Weighted clusters for the spin-1/2 Heisenberg model on a 2/9-depleted triangular lattice, J = (1, 0.2, 0.8)

Spins 1/2 sit on an infinite triangular lattice with 2/9 of its sites removed. Its 2D cell has seven sites (A, B1 to B6), and B5(1,0) is B5 shifted by (1,0) cells. Each cell's 15 bonds form three symmetry classes:
class 1, J₁ = 1: B1–B5(1,0), B2–B6(−1,1), B3–B4(0,1) (making dimers)
class 2, J₂ = 0.2: A–B1, A–B2, A–B3, A–B4, A–B5, A–B6 (making six-arm stars)
class 3, J₃ = 0.8: B1–B3, B1–B6, B2–B3, B2–B5, B4–B5, B4–B6 (making hexagons)
H = Σ J Sᵢ·Sⱼ counts each bond once, with ħ = 1. Bound the ground-state energy per site, e.

Bounds are rounded outwards (lower ones down, upper ones up). Unless stated otherwise, gaps and percentages come from the printed numbers.

Let c₁, c₂, c₃ be the means of ⟨S·S⟩ over each class. Then e = (3/7)c₁ + (6/35)c₂ + (24/35)c₃. Adding angular momenta shows c₁ + 2c₃ ≥ −5/4 on a three-arm star (B1, B3, B6, B5(1,0)) and c₁ + c₂ + c₃ ≥ −5/4 on a three-arm star (B1, A, B3, B5(1,0)). Multiplying by 9/35 and 6/35 and summing gives e ≥ −0.5358.

Any state bounds e from above. These repeat a unit along the given cell vectors, perhaps with commuting or disjoint gates on top, so that interval arithmetic can evaluate them on the infinite lattice.
optimized unit | repeated by | e ≤
21 unentangled spins | (1,1) (1,−2) | −0.2799
seven spins with 15 commuting gates exp(−iθSᶻSᶻ), one a bond, in local axes | (1,0) (0,1) | −0.3898
one 14-site cluster | (1,0) (1,−2) | −0.3834
one 16-site and one 12-site cluster joined by four 4-site and four 3-site gates | (2,−2) (1,1) | −0.4036

For Anderson's cluster bound, spread one cell's total couplings, 3 for c₁, 1.2 for c₂ and 4.8 for c₃, over the matching terms in a cluster, to make an operator W. Averaged over its symmetry copies, ⟨W⟩ = 7e in the ground state, so e ≥ λ/7 for its lowest eigenvalue λ. The weights can be tuned, and other terms added with weights that cancel over equivalent places, since neither changes that average. These are six of 50 clusters tried with tuned weights, each the best trade-off of bound and simplicity in its size range, except V, picked as a weaker contrast:
I, a triangle with four of its six neighbours: A, B1, B3, B2, B6, B4(0,1), B5(1,0)
II, B1 with its four neighbours and four further sites: B1, A, B5(1,0), B3, B6, B2, B4, B4(0,1), B2(1,−1)
III, B1 with its four neighbours and six further sites: B1, A, B5(1,0), B3, B6, B2, B4, B2(1,0), B4(1,0), B4(0,1), B2(1,−1)
IV, B1 with its four neighbours and eight further sites: B1, A, B5(1,0), B3, B6, B2, B4, B2(1,0), B4(1,0), B4(0,1), B2(1,−1), B6(0,1), B3(1,−1)
V, A with its six neighbours and six further sites: A, B1, B2, B3, B4, B5, B6, B1(−1,0), B3(0,−1), B4(0,1), B5(1,0), B2(1,−1), B6(−1,1)
VI, a class-1 bond with its six neighbours and eight further sites: B1, B5(1,0), A, A(1,0), B3, B6, B2(1,0), B4(1,0), B2, B4, B3(1,0), B6(1,0), B4(0,1), B6(0,1), B2(1,−1), B3(1,−1)

The table has certified lower bounds on e, with the number of free weights in brackets. The gap is from a row's best bound to the best trial state's energy, relative to that energy's magnitude, 0.4036.
cluster | sites | bonds by class | equal weights | tuned weights | added pair terms | added four-site terms | gap | seconds
I | 7 | 2+4+3 | −0.4828 | −0.4685 (2) | −0.4684 (3) | −0.4681 (9) | 16% | <0.1
II | 9 | 3+5+4 | −0.4830 | −0.4513 (4) | −0.4477 (10) | −0.4467 (70) | 11% | 0.4
III | 11 | 3+5+6 | −0.4764 | −0.4381 (5) | −0.4305 (16) | −0.4297 (96) | 6.5% | 5
IV | 13 | 5+5+8 | −0.4800 | −0.4361 (7) | −0.4301 (26) | not run | 6.6% | 2
V | 13 | 6+6+6 | −0.4443 | none free | none free | none free | 10% | 0.2
VI | 16 | 5+10+10 | −0.4727 | −0.4335 (5) | −0.4286 (16) | not run | 6.2% | 22
On VI, tuned weights close 57% of the gap from −0.4727 and added pair terms 7.1%. The 11 sites of III beat the 13 of V by 0.0146.

Number the sites of IV from 1 to 13. Each row's terms share its weight evenly.
for | terms | equal weight | mean in a ground state of that W | tuned weight
c₁ | 1–3 | 0.6 | −0.344 | 1.668
c₁ | 4–10, 5–11 | 1.2 | −0.376 | 1.139
c₁ | 8–12, 9–13 | 1.2 | −0.460 | 0.193
c₂ | 1–2 | 0.24 | −0.315 | 0.49
c₂ | 2–4, 2–5 | 0.48 | 0.196 | 0.606
c₂ | 2–6, 2–7 | 0.48 | −0.406 | 0.104
c₃ | 1–4, 1–5 | 1.2 | −0.323 | 2.67
c₃ | 3–8, 3–9 | 1.2 | −0.389 | 1.145
c₃ | 4–6, 5–7 | 1.2 | −0.458 | 0.846
c₃ | 10–12, 11–13 | 1.2 | −0.475 | 0.139
Equal weights let c₃ be −0.475 on 10–12 but −0.323 on the equivalent 1–4. Tuning gives these two terms the weights 0.070 and 1.3, and both means become −0.344 in a mixture of the tuned W's lowest states. For total Sᶻ = 1/2, 3/2, 5/2, 7/2, 9/2, W's lowest levels are −3.0526, −3.0526, −2.9720, −2.8601, −1.9805, and no other sector goes below the least of them. With these rounded weights, interval Cholesky factorization proves W ≥ −3.0526, so e ≥ −0.4361.

That optimum still tells apart operators that the lattice makes equivalent. Added terms equalize the sets (a), (b) and (c) in turn, each the best of up to four tried, using ten of the 19 further free weights.
set | added terms | mean just before its turn | weight
(a) | S·S on 1–8, 1–9 | 0.187 | −0.412
(a) | S·S on 1–10, 1–11 | 0.185 | −0.523
(a) | S·S on 3–4, 3–5 | 0.190 | 0.373
(a) | S·S on 3–12, 3–13 | 0.198 | −0.198
(a) | S·S on 4–12, 5–13 | 0.201 | 0.082
(a) | S·S on 6–10, 7–11 | 0.237 | 0.67
(a) | S·S on 8–10, 9–11 | 0.209 | 0.008
(b) | S·S on 1–6, 1–7 | 0.163 | −0.503
(b) | S·S on 4–5 | 0.172 | 0.129
(b) | S·S on 6–7 | 0.215 | 0.03
(b) | S·S on 8–9 | 0.208 | 0.344
(c) | S·S on 2–8, 2–9 | −0.062 | −0.032
(c) | S·S on 2–12, 2–13 | 0.021 | 0.032
The ten earlier weights are now 1.986, 0.98, 0.034, 0.645, 0.559, −0.004, 2.847, 1.098, 0.814, 0.041. With this rounding, W ≥ −3.0125, so e ≥ −0.4304, a gain of 0.0057. With unrounded weights, the three steps bring 73%, 24% and 3% of the gain. The table's −0.4301 comes from a separate certificate, with all 26 free weights tuned to seven decimals.

The best lower bound is the table's entry for VI with added pair terms, whose certificate isn't printed. So −0.4286 ≤ e ≤ −0.4036, which is 0.1237 to 0.1487 below the unentangled state's −0.2799. Diagonalizing 14 sites with periods (1,0) (1,−2) gives an uncertified −0.4390, which the lower bound rules out for the infinite lattice.
uncertified mean | optimum of cluster VI | best trial state | difference × coefficient in e
c₁ | −0.4553 | −0.4370 | 0.0078
c₂ | −0.0311 | −0.0226 | 0.0015
c₃ | −0.3326 | −0.3098 | 0.0156
The last column adds up to 0.0249, which differs from cluster VI's gap of 0.0250 owing to rounding.

Retuning cluster IV, without added terms, at other values of J₂ gives these bounds, beside its uncertified means:
J₂ | e ≥ | c₁ | c₂ | c₃
−0.4 | −0.4423 | −0.46 | 0.05 | −0.33
−0.2 | −0.4355 | −0.45 | 0.03 | −0.35
0 | −0.4328 | −0.45 | 0.00 | −0.35
0.4 | −0.4470 | −0.47 | −0.09 | −0.32
0.6 | −0.4660 | −0.49 | −0.13 | −0.27
1 | −0.5251 | −0.53 | −0.20 | −0.18
Used as a trial state at another J₂, the original ground state has energy e + ((6/7)c₂)(J₂ − 0.2), which can't be below that row's bound. Since e ≤ −0.4036, J₂ = 1 gives c₂ ≥ (−0.5251 + 0.4036)/(24/35) ≥ −0.178 and J₂ = −0.4 gives c₂ ≤ (−0.4423 + 0.4036)/(−18/35) ≤ 0.076.